Proving Temple's hypothesis for ¹Σ⁺, ³Σ⁺ and ³Π in LiHeH⁴⁺ (line, R = 0.8 bohr)

Two electrons move in the continuum around fixed nuclei: Li, H and He lie on a line in that order, with spacing R, where R = 0.8. In atomic units Ĥ = h₁ + h₂ + 1/r₁₂, with h = −∇²/2 − 3/r_Li − 1/r_H − 2/r_He. Energies omit the nuclear repulsion, 2/0.8 + 3/0.8 + 6/1.6 = 10. The point group is C∞v, of whose rotations about the z axis only multiples of 45° are used to sort the states. In each of the sectors ¹Σ⁺ (totally symmetric), ³Σ⁺ and ³Π (transforming like x), the levels are E₀ ≤ E₁ ≤ …, with each multiplet counted once. How much repulsion must a bound on E₁ keep for Temple's inequality to bound E₀?

Bounds are rounded outwards (lower ones and ρ down, upper ones up). Gaps and widths come from the printed numbers, and the gaps are rounded up.

For a normalized ψ of K symmetrized correlated Gaussians, λ = ⟨Ĥ⟩ is an upper bound and r = (Ĥ − λ)ψ is the residual. If λ < ρ ≤ E₁, then (Ĥ − E₀)(Ĥ − ρ) ≥ 0, which gives Temple's E₀ ≥ λ − ‖r‖²/(ρ − λ). Even with half its kinetic energy, h is certified to stay above −12.4. So with T the electrons' kinetic energy and any s > 0, Ĥ + c ≥ (T + s)/2 for c = 24.8 + s/2. Dividing the product by Ĥ + c discounts the residual's short wavelengths, and gives the weighted bound E₀ ≥ λ − μ(ρ + c)/(ρ − λ) for a certified μ ≥ 2⟨r|(T + s)⁻¹|r⟩. Both norms are rounded up far enough to cover the rounding of λ.

The states of h below −0.91 are counted by the eigenvalues above 1 of its Birman–Schwinger kernel. Expanding that in 1950 Sturmians, with a bound on the rest, shows that eigenvalue number 30 is at most 0.975, so there are only 29: 9×σ + 6×π + 3×δ + φ. Gaussian orbitals |i⟩ approximate those, and 4×σ + 2×π more, marked °, allow for correlation. Bounds on their residuals prove h ≥ Σ eᵢ|i⟩⟨i| − 0.91(1 − P), where P projects on all 37. These are the main ones used below, with their radius about the centre of charge, their mean inverse distance from each kind of centre (which shows where they sit) and their e:

orbital | √⟨r²⟩ | ⟨1/r_Li⟩ | ⟨1/r_H⟩ | ⟨1/r_He⟩ | e
1σ | 0.788 | 2.83 | 1.46 | 0.73 | −7.140
2σ | 1.01 | 1.03 | 1.43 | 1.98 | −5.129
1π | 1.34 | 0.90 | 0.93 | 0.72 | −3.106
3σ | 1.41 | 0.99 | 1.23 | 1.12 | −2.857
4σ | 1.8 | 0.88 | 0.67 | 0.61 | −2.515
2π | 1.9 | 0.65 | 0.65 | 0.68 | −2.041
5σ | 2.3 | 0.56 | 0.59 | 0.66 | −2.025
3π | 2.9 | 0.47 | 0.49 | 0.41 | −1.565
6σ | 3.1 | 0.45 | 0.53 | 0.47 | −1.423
4π | 3.0 | 0.40 | 0.40 | 0.41 | −1.175
5π | 3.8 | 0.36 | 0.36 | 0.37 | −1.129
10σ° | 2.1 | 0.96 | 1.67 | 1.11 | −0.719
7π° | 2.2 | 0.99 | 0.94 | 0.91 | −0.305
12σ° | 1.9 | 1.32 | 1.30 | 0.92 | −0.212

Without repulsion a configuration has its bare energy, the sum of its e. A state with an electron outside P is only known to lie above −7.140 − 0.91 = −8.050, a ceiling on every bound from these orbitals. Bazley's projection restores part of the repulsion: by Cauchy–Schwarz, 1/r₁₂ is at least the operator that is (Q r₁₂ Q)⁻¹ on a set Q of configurations and 0 elsewhere, so that replacement lowers every level. A bound is set either by an eigenvalue of the matrix inside Q or by something left outside. Q starts from the lowest two configurations. Each later step adds the lowest one outside if that holds the bound down, and otherwise the one that gains most at that step. The first few give a certificate: with their bare energies D on a diagonal and a rounded matrix M ≥ Q r₁₂ Q, completing squares in D + M⁻¹ − x leaves as many negative ones as there are eigenvalues below x. That is done with the exact M⁻¹ and shown rounded, without terms under 0.0005, and rounding M and x can leave it a little below the table's row for the same configurations. The conclusions use each table's last row, and not these short certificates. Each table also shows how far below λ the two bounds on E₀ fall with that ρ, rounded up.

¹Σ⁺ has 13·14/2 (σ⊗σ) + 8·9/2 (π⊗π) + 3·4/2 (δ⊗δ) + 1·2/2 (φ⊗φ) = 134 configurations. With K = 256 (37 s), λ = −12.6786303, ‖r‖² = 0.338, s = 5, c = 27.3 and μ = 4.55×10⁻⁶.

added to Q | its bare energy | ρ set by | ρ | ρ − λ | Temple gap | weighted gap
nothing |  | 1σ 2σ | −12.269 | 0.4096303 | 0.826 | 0.0001670
(1σ)² | −7.140 − 7.140 = −14.280 | 1σ 2σ | −12.269 | 0.4096303 | 0.826 | 0.0001670
1σ 2σ | −7.140 − 5.129 = −12.269 | Q's matrix | −11.417 | 1.2616303 | 0.268 | 0.0000573
1σ 3σ | −7.140 − 2.857 = −9.997 | Q's matrix | −11.379 | 1.2996303 | 0.261 | 0.0000558
(2σ)² | −5.129 − 5.129 = −10.258 | Q's matrix | −11.371 | 1.3076303 | 0.259 | 0.0000555
1σ 5σ | −7.140 − 2.025 = −9.165 | Q's matrix | −11.363 | 1.3156303 | 0.257 | 0.0000552
1σ 4σ | −7.140 − 2.515 = −9.655 | Q's matrix | −11.355 | 1.3236303 | 0.256 | 0.0000549
all 134 |  | Q's matrix | −11.267 | 1.4116303 | 0.240 | 0.0000517

Dropping the repulsion already gives ρ > λ. For the first three, with x = −11.381:

rows of M | rows of M⁻¹, to four decimals | diagonal of D + M⁻¹ − x
0.771  −0.202  0.061 | 1.3534  0.2140  −0.0038 | −1.5456
−0.202  1.271  −0.360 | 0.2140  0.8807  0.2114 | −0.0073
0.061  −0.360  1.438 | −0.0038  0.2114  0.7485 | 2.1325

The quadratic form is about 2.132(v₃ − 0.002v₁ + 0.099v₂)² − 1.546(v₁ − 0.139v₂)² + 0.0015v₂². Outside Q nothing is below (2σ)² at −10.258, so E₁ ≥ −11.381, against the table's −11.379.

³Σ⁺ has 13·12/2 (σ⊗σ) + 8·7/2 (π⊗π) + 3·2/2 (δ⊗δ) = 109 configurations. With K = 256 (40 s), λ = −11.5219182, ‖r‖² = 0.379, s = 5, c = 27.3 and μ = 6.91×10⁻⁶.

added to Q | its bare energy | ρ set by | ρ | ρ − λ | Temple gap | weighted gap
nothing |  | 1σ 3σ | −9.997 | 1.5249182 | 0.249 | 0.0000785
1σ 2σ | −7.140 − 5.129 = −12.269 | 1σ 3σ | −9.997 | 1.5249182 | 0.249 | 0.0000785
1σ 3σ | −7.140 − 2.857 = −9.997 | 1σ 4σ | −9.655 | 1.8669182 | 0.204 | 0.0000654
1σ 4σ | −7.140 − 2.515 = −9.655 | Q's matrix | −9.323 | 2.1989182 | 0.173 | 0.0000565
1σ 6σ | −7.140 − 1.423 = −8.563 | Q's matrix | −9.308 | 2.2139182 | 0.172 | 0.0000562
1σ 10σ° | −7.140 − 0.719 = −7.859 | Q's matrix | −9.292 | 2.2299182 | 0.170 | 0.0000559
1σ 12σ° | −7.140 − 0.212 = −7.352 | Q's matrix | −9.288 | 2.2339182 | 0.170 | 0.0000558
all 109 |  | Q's matrix | −9.248 | 2.2739182 | 0.167 | 0.0000549

Dropping the repulsion already gives ρ > λ. For the first three, with x = −9.324:

rows of M | rows of M⁻¹, to four decimals | diagonal of D + M⁻¹ − x
1.486  −0.249  −0.042 | 0.6924  0.1128  0.0194 | −2.2526
−0.249  1.536  −0.043 | 0.1128  0.6699  0.0192 | −0.0031
−0.042  −0.043  1.748 | 0.0194  0.0192  0.5730 | 0.2420

The quadratic form is about −2.253(v₁ − 0.050v₂ − 0.009v₃)² + 0.242(v₃ + 0.083v₂)² + 0.0008v₂². Outside Q nothing is below 1σ 5σ at −9.165, so E₁ ≥ −9.324, against the table's −9.323.

³Π has 13·8 (σ⊗π) + 8·3 (π⊗δ) + 3·1 (δ⊗φ) = 131 configurations. With K = 256 (58 s), λ = −9.481407, ‖r‖² = 0.343, s = 5, c = 27.3 and μ = 2.55×10⁻⁵. This ψ also reaches ³Φ, which Bazley's bound puts above −8.050.

added to Q | its bare energy | ρ set by | ρ | ρ − λ | Temple gap | weighted gap
nothing |  | 1σ 2π | −9.181 | 0.300407 | 1.15 | 0.001539
1σ 1π | −7.140 − 3.106 = −10.246 | 1σ 2π | −9.181 | 0.300407 | 1.15 | 0.001539
1σ 2π | −7.140 − 2.041 = −9.181 | 1σ 3π | −8.705 | 0.776407 | 0.442 | 0.000611
1σ 3π | −7.140 − 1.565 = −8.705 | Q's matrix | −8.656 | 0.825407 | 0.416 | 0.000576
1σ 5π | −7.140 − 1.129 = −8.269 | Q's matrix | −8.645 | 0.836407 | 0.411 | 0.000569
1σ 7π° | −7.140 − 0.305 = −7.445 | Q's matrix | −8.632 | 0.849407 | 0.404 | 0.000561
1σ 4π | −7.140 − 1.175 = −8.315 | Q's matrix | −8.629 | 0.852407 | 0.403 | 0.000559
all 131 |  | Q's matrix | −8.616 | 0.865407 | 0.397 | 0.000551

Dropping the repulsion already gives ρ > λ. For the first three, with x = −8.657:

rows of M | rows of M⁻¹, to four decimals | diagonal of D + M⁻¹ − x
1.462  −0.203  −0.331 | 0.7123  0.0686  0.0828 | −0.8767
−0.203  1.955  0.127 | 0.0686  0.5197  −0.0158 | −0.0043
−0.331  0.127  2.741 | 0.0828  −0.0158  0.3756 | 0.3276

The quadratic form is about −0.877(v₁ − 0.078v₂ − 0.094v₃)² + 0.335(v₃ − 0.028v₂)² + 0.0008v₂². Outside Q nothing is below 1σ 4π at −8.315, so E₁ ≥ −8.657, against the table's −8.656.

Below, E₀ is enclosed by λ and the smallest gap. Separate Ritz calculations bound E₁ from above. The width of E₀'s enclosure is given relative to the ionization energy (the ion's ground energy, from a separate trial function, less this level's upper bound: −7.138 + 12.678 = 5.540 for ¹Σ⁺, −7.138 + 11.521 = 4.383 for ³Σ⁺, −7.138 + 9.481 = 2.343 for ³Π).

sector | leading configurations of E₀ → E₁ (uncertified) | E₀ | width | E₁ | E₁ − E₀
¹Σ⁺ | (1σ)² (93%) → 1σ 2σ (91%) | [−12.6786820, −12.6786303] | 0.00093% | [−11.267, −11.193] | [1.411, 1.486]
³Σ⁺ | 1σ 2σ (99%) → 1σ 3σ (94%) | [−11.5219731, −11.5219182] | 0.0013% | [−9.248, −9.222] | [2.273, 2.300]
³Π | 1σ 1π (97%) → 1σ 2π (94%) | [−9.481958, −9.481407] | 0.024% | [−8.616, −8.591] | [0.865, 0.891]

The second Ritz value of ψ's Gaussians, −9.202 in ³Σ⁺ and −8.586 in ³Π, is above E₁ and would be a false ρ. The lowest triplet is ³Σ⁺, as the same methods give ³Π ≥ −9.481958, ³Δ ≥ −8.399 and at least −8.050 in every other sector.